Two fermions and an impurity in a one-dimensional trap

Two identical fermions A of mass 4 and an atom B of mass 1 move on a continuous line, each in a harmonic trap with ħ = ω = 1. Pairs repel by gδ(x − x′), with g(AB) = 2. E is the third level of even parity of the internal motion, without the centre of mass's ½.

Bounds are rounded outwards (lower ones down, upper ones up). Gaps come from the printed numbers.

In mass-scaled coordinates this is a plane oscillator, where a pair of reduced mass μ makes a δ line of strength γ = g√μ: 2√(4/5) = 1.7889 for AB. Each ordering fills a wedge of angle φ, with cos²φ = 2 × (4/5)/4² = 1/10 (71.565°) for AAB and cos²φ = (4/5) × (4/5)/1² = 16/25 (36.870°) for ABA. Free levels are 3, 5, 5, 7, 7, 7, 9, 9, …, and hard cores on all three pairs give 1 + 360°/71.565° in AAB, so 5 ≤ E ≤ 6.031.

In the free states with (3, 1) and (1, 3) quanta along and across AA, √π V = 2 × 1.7889 × [[0.2858, −0.1283], [−0.1283, 0.4658]] ≈ [[1.023, −0.459], [−0.459, 1.667]], with eigenvalues 0.784 and 1.906, so first order estimates 5 + 1.906/√π = 6.075, beyond even the hard-core value.

Weinstein weakens each line by letting it act on only n Hermite modes. With G their free resolvent, each negative eigenvalue of 1/γ + G(ε) is a level lifted above ε. Take ε = 5.15 and the mode exp(−x²/2), which leaves 4.65 for the motion across. On one line G = Γ(−2.075)/2Γ(−1.575) = −1.3620. Between lines √π G = Σⱼ C(2j, j) 4⁻ʲ cos²ʲφ/(2j + 1 − ε):
AB and the other AB: −1/4.15 − (8/25)/2.15 − (96/625)/0.15 + (256/3125)/1.85 + 0.0459/3.85 + …, so the whole series gives G = −0.7612.
On the normalized difference of the AB modes, 1/γ + G = 0.5590 − 1.3620 + 0.7612 ≈ −0.042. Of three free levels under 5.15, two can stay, so E ≥ 5.15. At 5.2, 0.170 lifts zero of three, too few.

Rayleigh–Ritz with polynomials in each wedge's polar coordinates gives upper bounds. Gaps are relative to the shift from 5, about 0.602.
n | trial functions | lower | upper | gap | time
1 | hard cores | 5.15 | 6.04 | 148% | 20 ms
2 | hard cores | 5.48 | 6.04 | 93% | 30 ms
4 | 36 | 5.6015 | 5.6035 | 0.33% | 40 ms
8 | 78 | 5.6015103 | 5.6015128 | 0.00042% | 50 ms
16 | 170 | 5.60151043 | 5.60151045 | 3.3×10⁻⁶% | 0.11 s
So 5.60151043 ≤ E ≤ 5.60151045.

The same methods enclose the other low levels of this symmetry.
level | free | bounds (lower at n = 8) | all cores hard
lowest | 3 | [3.274469, 3.274472] | 1 + 180°/71.565° ≈ 3.515 in AAB
second | 5 | [5.248143, 5.248152] | 3 + 180°/71.565° ≈ 5.515 in AAB
fourth | 7 | [7.229054, 7.229079] | 5 + 180°/71.565° ≈ 7.515 in AAB
fifth | 7 | [7.546563, 7.546565] | 3 + 360°/71.565° ≈ 8.030 in AAB
sixth | 7 | [7.773118, 7.773130] | 1 + 540°/71.565° ≈ 8.546 in AAB

Scaling all couplings:
g(AB) | lower at n = 16 | upper
0.2 | 5.1012277 | 5.1012278
1 | 5.3970296 | 5.3970297
4 | 5.7815493 | 5.7815494
20 | 5.9765146 | 5.9765147